Relaxation rate of a birth–death process with division

A count n = 0, 1, 2, … rises by one at rate b(n) = 16 + n (inflow + division) and falls by one at rate d(n) = 4n + 0.2n(n − 1)(n − 2) (decay + three-body loss). Bound the generator's gap Δ, with no cut-off on n.

Bounds are rounded outwards (lower ones down, upper ones up), and the constant B in Hardy's inequality is rounded up. Percentages come from the printed bounds.

For any observable f, the differences f(n+1) − f(n) decay under a tridiagonal matrix whose row n is −d(n), a(n) = b(n) + d(n+1), −b(n+1). Constants drop out, so its lowest level is Δ. A positive trial vector with successive ratios v(n) gives Chen's Barta-type bound Δ ≥ inf κ(n), κ = a(n) − d(n)/v(n−1) − b(n+1)v(n).
With v = 1, κ = 0.6n² − 0.6n + 3, and runs 3, 3, 4.2, 6.6, 10.2, 15, …. Its least value is at n = 0, so Δ ≥ 3.

From π(n+1)/π(n) = b(n)/d(n+1), the equilibrium π runs 0.022, 0.086, 0.183, 0.250, 0.228, 0.143, 0.062, 0.020, 0.0046, …, with median 3. Hardy's inequality gives Δ ≥ 1/(4B), where B is the largest product of a tail's probability and the resistance Σ1/(πb) between it and the median. From the unrounded π, the largest on each side are 0.108 × 0.985 for n ≤ 1 and 0.230 × 0.429 for n ≥ 5. So Δ ≥ 1/(4 × 0.107) ≥ 2.33.

To force κ ≥ x, take p(n) = b(n+1)v(n) from the pivots p(n) = a(n) − x − b(n)d(n)/p(n−1):
n | b | d | a | p at x = 6.9, rounded down | at 7, up
0 | 16 | 0 | 20 | 13.1 | 13
1 | 17 | 4 | 25 | 12.9 | 12.77
2 | 18 | 8 | 31.2 | 13.13 | 12.93
3 | 19 | 13.2 | 39.8 | 13.79 | 13.41
4 | 20 | 20.8 | 52 | 14.93 | 13.98
5 | 21 | 32 | 69 | 17.08 | 13.94
6 | 22 | 48 | 92 | 23.27 | 9.247
7 | 23 | 70 | 122.2 | – | −58.91
As p(6) ≥ b(7), continue with v = 1. Then κ(7 + j) − 6.9 ≥ 0.6j² + 7.8j + 21.3 ≥ 0, so Δ ≥ 6.9. The pivot −58.91 shows that a finite block has a level at or below 7, so Δ ≤ 7.

The same two tests, with x optimized:
pivots kept | tail v | Δ ≥ | Δ ≤ | width over the best upper bound | seconds
2 | 1 | 2.99 | 13.9 | 157% | 0.03
3 | 1 | 3.75 | 10.7 | 99.9% | 0.04
5 | 1 | 6.11 | 7.78 | 24% | 0.04
6 | 1 | 6.72 | 7.25 | 7.6% | 0.04
8 | 1 | 6.9493 | 6.972 | 0.33% | 0.04
9 | 1 | 6.95588 | 6.9591 | 0.046% | 0.03
11 | 1 | 6.95679 | 6.95683 | <0.001% | 0.05

So 6.95679 ≤ Δ ≤ 6.95683, a width of under 0.001% of the upper bound. Hardy reaches 33% of that bound, and v = 1 reaches 43%. The test function n has ⟨b⟩/Var n ≈ 19.4/2.40, about 1.16 times that bound (uncertified).